Choosing N-representability conditions beyond P, Q and G: 8 electrons in 8 orbitals of the molecule C#CN=C with its C2–N–C4–H6 dihedral at 30°

The molecule C₃H₃N (SMILES C#CN=C, with its heavy atoms numbered from the left), turned about its N–C4 bond so that the dihedral C2–N–C4–H6 is 30° (from 0°). Bond lengths in Å: C1–C2 1.21; N–C4 1.26; C4–H6 1.09; C4–H7 1.08. We keep 8 electrons in 8 localized RHF/6-31G* orbitals, and freeze the other 20. Filled in the mean field: 1 = σ(C4–H6), 2 = σ(C4–H7), 3 = π(N–C4), 4 = π(C1–C2). Empty: 5 = π*(N–C4), 6 = π*(C1–C2), 7 = σ*(C4–H6), 8 = σ*(C4–H7).

H = Σ h_pq E_pq + ½ Σ (pq|rs)(E_pq E_rs − δ_qr E_ps), where E_pq = a_p†a_q + b_p†b_q, and a and b annihilate up and down electrons. Our bounds are for this finite model, defined by these rounded integrals, with h_pq = h_qp, (pq|rs) = (qp|rs) = (rs|pq) and all others zero. Repulsion integrals under 15 were replaced by their mean field. All energies are in millihartree.
h11 = −3314, h22 = −3283, h33 = −2895, h44 = −2016, h55 = −2702, h66 = −1689, h77 = −2380, h88 = −2346, h12 = −143, h13 = 11, h14 = 3, h17 = −336, h18 = −68, h23 = −24, h24 = −2, h27 = −64, h28 = −370, h34 = −27, h35 = 226, h36 = −91, h45 = −147, h46 = 219, h56 = 24, h57 = 23, h58 = −31, h67 = 26, h68 = −4, h78 = −17
(11|11) = 708, (11|22) = 405, (11|33) = 354, (11|44) = 176, (11|55) = 418, (11|66) = 183, (11|77) = 644, (11|88) = 409, (22|22) = 712, (22|33) = 358, (22|44) = 156, (22|55) = 421, (22|66) = 164, (22|77) = 411, (22|88) = 647, (33|33) = 505, (33|44) = 237, (33|55) = 492, (33|66) = 265, (33|77) = 357, (33|88) = 357, (44|44) = 478, (44|55) = 224, (44|66) = 478, (44|77) = 175, (44|88) = 159, (55|55) = 523, (55|66) = 248, (55|77) = 416, (55|88) = 415, (66|66) = 508, (66|77) = 183, (66|88) = 168, (77|77) = 639, (77|88) = 413, (88|88) = 642
(15|15) = 29, (17|17) = 156, (18|18) = 21, (25|25) = 28, (27|27) = 20, (28|28) = 157, (35|35) = 144, (46|46) = 129, (57|57) = 20, (58|58) = 20, (78|78) = 21
(11|12) = 16, (11|27) = 32, (11|28) = 98, (11|35) = −100, (11|36) = 21, (11|45) = 34, (11|46) = −30, (22|12) = 15, (22|17) = 97, (22|18) = 34, (22|34) = −15, (22|35) = −98, (22|36) = 25, (22|45) = 36, (22|46) = −26, (33|17) = 71, (33|28) = 70, (33|35) = 56, (33|36) = 39, (33|45) = 32, (33|46) = −53, (33|56) = 28, (33|78) = −27, (44|28) = 18, (44|35) = 38, (44|36) = −28, (44|45) = −36, (55|17) = 94, (55|28) = 93, (55|36) = 38, (55|45) = 37, (55|46) = −45, (55|56) = 21, (55|78) = −20, (66|28) = 20, (66|35) = 52, (66|36) = −27, (66|45) = −33, (77|27) = 23, (77|28) = 101, (77|35) = −90, (77|36) = 22, (77|45) = 33, (77|46) = −30, (88|17) = 100, (88|18) = 25, (88|35) = −90, (88|36) = 25, (88|45) = 35, (88|46) = −28
(13|15) = −19, (15|25) = 16, (15|57) = 21, (17|28) = 40, (17|35) = −32, (18|78) = 17, (23|25) = −19, (25|58) = 21, (27|78) = 16, (28|35) = −33, (34|35) = 19, (34|46) = −17, (35|56) = 23, (46|56) = −20

How cheaply can we bound the energy E of the lowest singlet to within 0.5? The variational 2-RDM (two-electron reduced density matrix) lower bound, or bootstrap, is a semidefinite program. Its unknowns are the one- and two-body moments (expectation values), and it minimizes ⟨H⟩ under conditions that the true state meets. The moments that it finds, the minimizer, need not be those of any state. They can be taken real, and averaged over spin rotations. We start with the sum rules ⟨N⟩ = 8, ⟨E_pq N⟩ = 8⟨E_pq⟩ and ⟨S²⟩ = 0, and with ⟨O†O⟩ ≥ 0 for every O that removes two electrons (the P condition), adds two (Q) or moves one (G). At each step we try further conditions, going on to larger ones, up to a limit, if none gains much. We shortlist them by their results, and from that list keep the cheapest that meets the target, or else the cheapest that gains at least two thirds as much as the best.

For orbital 1, say, α1 = a1†a1, β1 = b1†b1, α1′ = 1 − α1, n1 = E11, m1 = 2 − n1, S1 is its spin, and s1 projects on single occupation. A configuration lists the number of electrons in each orbital. The upper bound comes from a trial state, here the lowest singlet eigenvector, at −13950.59. Its main configurations, with their weights rounded down, are 22220000 92.3%, 22022000 3.3%, 22200200 2.1%, 20220002 0.67%, 02220020 0.66%, 21121001 0.08%. Numbers are computed in floating point unless they are called proved. Proved bounds are rounded outwards. Unproved energies and gains can be off by 1 in their last digit, as we round them so that they add up. Working uses the printed numbers, an expectation value given without working uses the unrounded moments, and a 0 may be a small number rounded.

Step 1. P, Q and G give −13955.98, which leaves a gap of 5.39. We show a few of the moments, rounded, in units of 10⁻⁴. We mostly pick ones that differ a lot from the trial state's, or that a test below depends on.
moment | meaning | trial state | minimizer
m3m4 | holes in π(N–C4) times holes in π(C1–C2) | 40 | 383
m3n6 | holes in π(N–C4) times electrons in π*(C1–C2) | 44 | 481
m4n5 | holes in π(C1–C2) times electrons in π*(N–C4) | 56 | 439
m4n6 | holes in π(C1–C2) times electrons in π*(C1–C2) | 927 | 973
n5n6 | electrons in π*(N–C4) times electrons in π*(C1–C2) | 42 | 484
E82² | a pair from σ(C4–H7) to σ*(C4–H7) | −1700 | −1821
E51E52 | electrons from σ(C4–H6) to π*(N–C4) and from σ(C4–H7) to π*(N–C4) | −181 | −622
Against the trial state, the minimizer changes the terms of H that move no electrons by +8.6. Among the others, it saves most on moving a pair from σ(C4–H7) to σ*(C4–H7) (−1.9), then two electrons from σ(C4–H6) and σ(C4–H7) to π*(N–C4) (−1.4), then a pair from σ(C4–H6) to σ*(C4–H6) (−1.2).
With K = n5 + n6 + n7 + n8 electrons excited, ⟨K(K − 1)⟩/⟨K⟩ would be 1 for double excitations alone. It is 1.09 in the trial state and 2.33 in the minimizer, whose excitations come in larger bunches.

Erdahl's T1 condition is ⟨O†O + OO†⟩ ≥ 0 for any sum O of products of three annihilators. The three-body terms cancel. T2 is like T1, but for products of a creator followed by two annihilators. The negative eigenvalues of the whole T1 matrix, over spin orbitals, add up to −2832 in those units, with most weight on products of the orbitals 157 (8%), 346 (8%), 258 (6%) and 358 (5%). Those of T2 add up to −13500, led by 3†17 (2%), 5†35 (2%), 3†28 (2%) and 3†15 (2%).

To find the numbered tests, we scan thousands of simple inequalities at the minimizer, and pick a few that it breaks, favouring short ones with a large estimated gain. For contrast, we sometimes add one that it meets.

(1) X = α3′ + α4′ − α6 takes integer values, so X(X − 1) ≥ 0.
⟨½X(X − 1)⟩ = ⟨α6 + α3′α4′ − α3′α6 − α4′α6⟩ = 248 + 94 − 122 − 244 = −24, which is impossible. The trial state gives 0.

T2′ extends T2 by letting each of its two squares add its own single annihilators, on any of the same orbitals, to O. Braces limit O to some orbitals. Three sets in braces give the orbitals for each of O's three factors. Doublet or quartet limits O to that spin. We can ask that a few orbitals have a positive reduced density matrix, with only the electron numbers and spins that the other orbitals can complete. Its higher moments are new unknowns, shared with any other condition on those orbitals.
A condition's cost is its number of Lagrange multipliers: one for an equation or inequality, and r(r + 1)/2 for each spin block with r rows, which makes 6304 for P, Q and G. Its least eigenvalue is that of its matrix at the current minimizer, in the moments' units, with a row for each distinct product of operators. Its gain is the rise in the bound when we add it and solve again. A density matrix has a row for each allowed state. Higher moments are chosen to make the least eigenvalue as large as possible, even where kept conditions share them.
To search for good orbitals for a type of condition, we estimate the gains of many choices, solve with up to three of the most promising, and list the best. Other candidates may just take the orbitals of a numbered test. In all we solve with 11 conditions, and list 7.
condition | cost | least eigenvalue | gain
(1) alone | 1 | – | 0.18
density matrix of {3,4,6} | 105 | −5.0 | 0.65
T1 on {3,4}{3,5,6}{4,5,6} | 181 | −40 | 0.99
density matrices of {1,2,7} and {1,2,8} | 210 | −2.0 | 1.28
T2′ on {1,2,8} | 606 | −20 | 0.75
T2 on {1,2,8}†{1,2}{1,7,8} | 681 | −28 | 0.94
doublet T1 on {2,7,8}{1,2,3,7}{1,3,7,8} | 741 | −23 | 1.21
We keep T1 on {3,4}{3,5,6}{4,5,6}, and the gap falls to 4.40.

Step 2.
moment | meaning | trial state | minimizer
m1n7 | holes in σ(C4–H6) times electrons in σ*(C4–H6) | 306 | 358
m3m4 | holes in π(N–C4) times holes in π(C1–C2) | 40 | 277
m4n5 | holes in π(C1–C2) times electrons in π*(N–C4) | 56 | 306
E21² | a pair from σ(C4–H6) to σ(C4–H7) | 32 | 83
E82² | a pair from σ(C4–H7) to σ*(C4–H7) | −1700 | −1813
⟨K(K − 1)⟩/⟨K⟩ is 2.17, against 1.09 in the trial state.

The negative eigenvalues of T1 add up to −2372, led by 235 (6%), 468 (5%), 157 (5%) and 358 (5%). Those of T2 add up to −11886, led by 5†38 (2%), 5†28 (2%), 5†35 (2%) and 5†17 (2%).

(2) This tests the amplitude for moving a pair from σ(C4–H6) to σ(C4–H7) with the T1 operators u = a1b1a7 and v = a2b2a7, writing (u,v) for ⟨u†v + vu†⟩.
(u,u) = ⟨α1β1α7 + α1′β1′α7′⟩ = ⟨α7 + α1′β1′ − α1′α7 − β1′α7⟩ = 94 + 89 − 93 − 86 = 4
(v,v) = ⟨α2β2α7 + α2′β2′α7′⟩ = ⟨α7 + α2′β2′ − α2′α7 − β2′α7⟩ = 94 + 94 − 21 − 22 = 145
(u,v) = ⟨a2†b2†b1a1⟩ = 41
For O = 4u − v, (O,O) = 16(4) + 145 − 8(41) = −119, which is impossible. The trial state gives 86.

We solve with 11 conditions, and list 7.
condition | cost | least eigenvalue | gain
T1 on {1,2,7} | 37 | −8.5 | 0.25
T2′ on {1,2} | 81 | −3.2 | 0.02
T2 on {1,2}†{1,2}{7,8} | 172 | −25 | 0.55
density matrices of {1,2,7} and {1,2,8} | 210 | −1.9 | 1.28
density matrices of {1,2,5}, {1,2,7} and {1,2,8} | 315 | −3.5 | 1.35
T2′ on {1,2}†{1,2}{7,8} | 336 | −25 | 0.69
T1 on {7,8}{1,2,3,7}{1,2,3,8} | 573 | −24 | 1.30
We keep the density matrices of {1,2,7} and {1,2,8}, and the gap falls to 3.12.

Step 3. The unit is now 10⁻⁵.
moment | meaning | trial state | minimizer
m1n7 | holes in σ(C4–H6) times electrons in σ*(C4–H6) | 3064 | 3411
m2n7 | holes in σ(C4–H7) times electrons in σ*(C4–H6) | 166 | 476
m3m4 | holes in π(N–C4) times holes in π(C1–C2) | 403 | 2836
m3n6 | holes in π(N–C4) times electrons in π*(C1–C2) | 442 | 2901
E82² | a pair from σ(C4–H7) to σ*(C4–H7) | −17000 | −17950
⟨K(K − 1)⟩/⟨K⟩ is 2.15, against 1.09 in the trial state.

The negative eigenvalues of T1 add up to −22748, led by 157 (5%), 468 (5%), 235 (5%) and 246 (5%). Those of T2 add up to −110238, led by 5†38 (2%), 3†25 (2%), 5†28 (2%) and 5†35 (2%).

(3) This tests the amplitude for moving two electrons from σ(C4–H6) and σ(C4–H7) to π(N–C4) with the T1 operators u = a1b2a7 and v = a3b3a7.
(u,u) = ⟨α1β2α7 + α1′β2′α7′⟩ = ⟨α7 + α1′β2′ − α1′α7 − β2′α7⟩ = 913 + 130 − 897 − 129 = 17
(v,v) = ⟨α3β3α7 + α3′β3′α7′⟩ = ⟨α7 + α3′β3′ − α3′α7 − β3′α7⟩ = 913 + 3688 − 475 − 466 = 3660
(u,v) = ⟨a3†b3†b2a1⟩ = 419
For O = 11u − v, (O,O) = 121(17) + 3660 − 22(419) = −3501, which is impossible. The trial state gives 2742. Mixing in 3501/6243 ≈ 56% of the trial state would repair it, so alone it can close at most that much of the gap.

We solve with 18 conditions, and list 11.
condition | cost | least eigenvalue | gain
(3) alone | 1 | – | 0.05
T1 on {1,2,3,7} | 220 | −68 | 0.19
density matrices of {2,3,4}, {2,5,8} and {3,4,8} | 315 | −45 | 0.58
density matrices of {1,2,5}, {1,2,7} and {1,2,8} | 315 | −15 | 0.07
T2′ on {3,4,5}†{2,3}{2,4} | 480 | −444 | 0.29
T2′ on {2,3,4} | 606 | −391 | 0.23
doublet T1 on {3,5}{1,3,5,8}{1,2,3,5,7} | 820 | −545 | 0.58
T1 on {1,3,5}{3,4,5}{5,7,8} | 861 | −534 | 0.40
T1 on {1,3,5,7,8} | 875 | −522 | 0.44
density matrix of {2,3,4,8} | 945 | −16 | 0.55
quartet T2 on {3,4,5}†{1,3,4,5,7,8}{2,3,4,5,7,8} | 2016 | −540 | 0.81
The last addition has cut the gain of the density matrices of {1,2,5}, {1,2,7} and {1,2,8} from 1.35 to 0.07. We keep the density matrices of {2,3,4}, {2,5,8} and {3,4,8}, and the gap falls to 2.54.

Step 4. The unit is now 10⁻⁴.
moment | meaning | trial state | minimizer
m3m4 | holes in π(N–C4) times holes in π(C1–C2) | 40 | 288
m3n8 | holes in π(N–C4) times electrons in σ*(C4–H7) | 23 | 86
m4n5 | holes in π(C1–C2) times electrons in π*(N–C4) | 56 | 313
E87m3 | an electron from σ*(C4–H6) to σ*(C4–H7), times holes in π(N–C4) | −1 | −102
E51E52 | electrons from σ(C4–H6) to π*(N–C4) and from σ(C4–H7) to π*(N–C4) | −181 | −404
Against the trial state, the minimizer changes the terms of H that move no electrons by +5.05. Among the others, it saves most on moving two electrons from σ(C4–H6) and σ(C4–H7) to π*(N–C4) (−0.71), then two electrons from σ(C4–H6) and π(N–C4) to π*(N–C4) and σ*(C4–H6) (−0.71), then a pair from σ(C4–H6) to σ*(C4–H6) (−0.70).
⟨K(K − 1)⟩/⟨K⟩ is 1.93, against 1.09 in the trial state.

The negative eigenvalues of T1 add up to −1942, led by 157 (6%), 238 (6%), 137 (6%) and 147 (5%). Those of T2 add up to −8632, led by 5†37 (3%), 3†17 (2%), 3†15 (2%) and 5†17 (2%).

(4) This tests the amplitude for moving an electron from σ*(C4–H6) to σ*(C4–H7) with the T1 operators u = a2a3a8 and v = a2a3a7.
(u,u) = ⟨α2α3α8 + α2′α3′α8′⟩ = ⟨α8 + α2′α3′ − α2′α8 − α3′α8⟩ = 91 + 22 − 89 − 22 = 2
(v,v) = ⟨α2α3α7 + α2′α3′α7′⟩ = ⟨α7 + α2′α3′ − α2′α7 − α3′α7⟩ = 92 + 22 − 11 − 55 = 48
(u,v) = ⟨a8†a7 − a8†a7α2′ − a8†a7α3′⟩ = 8 − 4 − (−26) = 30
For O = 3u − v, (O,O) = 9(2) + 48 − 6(30) = −114, which is impossible. The trial state gives 79. So alone it can close at most 114/193 ≈ 59% of the gap.

We solve with 8 conditions, and list 6.
condition | cost | least eigenvalue | gain
(4) alone | 1 | – | 0.04
T1 on {2,3,7,8} | 220 | −13 | 0.06
T2′ on {1,5,7} | 606 | −15 | 0.13
doublet T1 on {1,3,8}{2,3,5,7}{1,2,5,7,8} | 1830 | −38 | 0.87
quartet T2 on {3,4,5}†{1,3,4,5,7,8}{2,3,4,5,7,8} | 2016 | −49 | 0.36
T2 on {1,5,7,8}†{3,5,7}{1,3,5,7} | 2130 | −45 | 0.31
We keep doublet T1 on {1,3,8}{2,3,5,7}{1,2,5,7,8}, and the gap falls to 1.67.

Step 5.
moment | meaning | trial state | minimizer
m3m4 | holes in π(N–C4) times holes in π(C1–C2) | 40 | 307
m3n7 | holes in π(N–C4) times electrons in σ*(C4–H6) | 22 | 65
m4n5 | holes in π(C1–C2) times electrons in π*(N–C4) | 56 | 332
m4n7 | holes in π(C1–C2) times electrons in σ*(C4–H6) | 8 | 84
E53² | a pair from π(N–C4) to π*(N–C4) | −3652 | −3686
⟨K(K − 1)⟩/⟨K⟩ is 1.69, against 1.09 in the trial state.

The negative eigenvalues of T1 add up to −1030, led by 147 (9%), 268 (7%), 358 (5%) and 258 (5%). Those of T2 add up to −4604, led by 5†35 (2%), 6†17 (2%), 4†35 (2%) and 5†28 (2%).

(5) This tests the amplitude for moving an electron from π(N–C4) to π(C1–C2) with the T1 operators u = a1a3a7 and v = a1a4a7.
(u,u) = ⟨α1α3α7 + α1′α3′α7′⟩ = ⟨α7 + α1′α3′ − α1′α7 − α3′α7⟩ = 87 + 13 − 85 − 16 = −1, which is already impossible
(v,v) = ⟨α1α4α7 + α1′α4′α7′⟩ = ⟨α7 + α1′α4′ − α1′α7 − α4′α7⟩ = 87 + 13 − 85 − 22 = −7, which is already impossible
(u,v) = ⟨−a4†a3α1′ + a4†a3α7⟩ = −7 + 1 = −6
For O = u + v, (O,O) = −1 + (−7) + 2(−6) = −20, which is impossible. The trial state gives 2.6.

(6) The spin of π(C1–C2) can couple to σ(C4–H6) only while that holds one electron, and S1·S4 is −¾ in a singlet and ¼ in a triplet. So S1·S4 ≤ ¼ s1.
⟨¼ s1 − S1·S4⟩ = ¼(23) − 3 = 2.75, so it holds. The trial state gives 5.2.

We solve with 21 conditions, and list 12. From a long list like this one we also drop some at random, but never the best of all.
condition | cost | least eigenvalue | gain
(5) alone | 1 | – | 0.01
T1 on {1}{7}{3,4} | 13 | −13 | 0.01
T2 on {3,4,5,6}†{4,6}{4,5,6} | 606 | −19 | 0.07
density matrix of {3,4,5,6} | 945 | −1.4 | 0.31
quartet T2 on {3,4,5}†{1,3,4,5,7,8}{2,3,4,5,7,8} | 2016 | −14 | 0.07
T1 on {1,2,3,5,7,8} | 2695 | −6.5 | 0.35
T2′ on {3,4,5,6,7,8}†{3,4,5}{3,5,6} | 5322 | −43 | 0.20
T1 on {2,3,4,5,6,7,8} | 6958 | −24 | 0.34
T2′ on {3,4,5,6,7,8}†{3,4,5}{3,4,6,7} | 10263 | −48 | 0.34
all of T1 | 15792 | −26 | 0.83
quartet T2 | 25200 | −25 | 0.76
T2′ on {1,2,3,4,5,6,8}†{3,4,5,8}{2,3,4,5,6} | 31647 | −73 | 0.46
We keep all of T1, and the gap falls to 0.84.

Step 6.
moment | meaning | trial state | minimizer
m3m4 | holes in π(N–C4) times holes in π(C1–C2) | 40 | 247
m3n6 | holes in π(N–C4) times electrons in π*(C1–C2) | 44 | 254
n5n6 | electrons in π*(N–C4) times electrons in π*(C1–C2) | 42 | 249
E53² | a pair from π(N–C4) to π*(N–C4) | −3652 | −3675
E71E53 | electrons from σ(C4–H6) to σ*(C4–H6) and from π(N–C4) to π*(N–C4) | 563 | 610
⟨K(K − 1)⟩/⟨K⟩ is 1.57, against 1.09 in the trial state.

The negative eigenvalues of T2 add up to −581, led by 6†46 (8%), 5†35 (7%), 4†46 (5%) and 3†35 (4%).

We solve with 5 conditions, and list 4.
condition | cost | least eigenvalue | gain
density matrix of {3,4,5,6} | 945 | −0.99 | 0.17
T2′ on {3,4,5,6,7}†{2,4,6,8}{3,4,5,6} | 14080 | −34 | 0.15
quartet T2 | 25200 | −3.6 | 0.20
T2 on {1,2,3,4,5,6,7,8}†{1,2,3,5,6,8}{1,3,4,5,6,8} | 85072 | −33 | 0.39
We keep T2 on {1,2,3,4,5,6,7,8}†{1,2,3,5,6,8}{1,3,4,5,6,8}, and the gap falls to 0.45.

These six additions cost 103400, and meet the target. Leaving out each addition in turn would lose 0.00, 0.01, 0.00, 0.00, 0.33 and 0.39. So doublet T1 on {1,3,8}{2,3,5,7}{1,2,5,7,8}, the costliest that the target can spare, could now be dropped, which would save 1830 and leave a gap of 0.45. For comparison, P, Q and G would leave 1.05 with all of T1 at a cost of 15792, or 0.06 with all of T2′ at a cost of 164856.

For the conditions that we kept, the Lagrange multipliers write H as a constant plus terms with nonnegative expectation values (a sum-of-squares certificate, too long to print). Rounding them and the trial state, checking in exact arithmetic and rounding the result outwards proves −13951.05 ≤ E ≤ −13950.58.
Evaluating the certificate in the trial state shows where the remaining gap is, rounded so as to add up: 0.01 in P, 0.04 in Q, 0.14 in G, 0.01 in the density matrices of {1,2,7} and {1,2,8}, 0.08 in all of T1 and 0.17 in T2 on {1,2,3,4,5,6,7,8}†{1,2,3,5,6,8}{1,3,4,5,6,8}. The other conditions have under 0.01 each.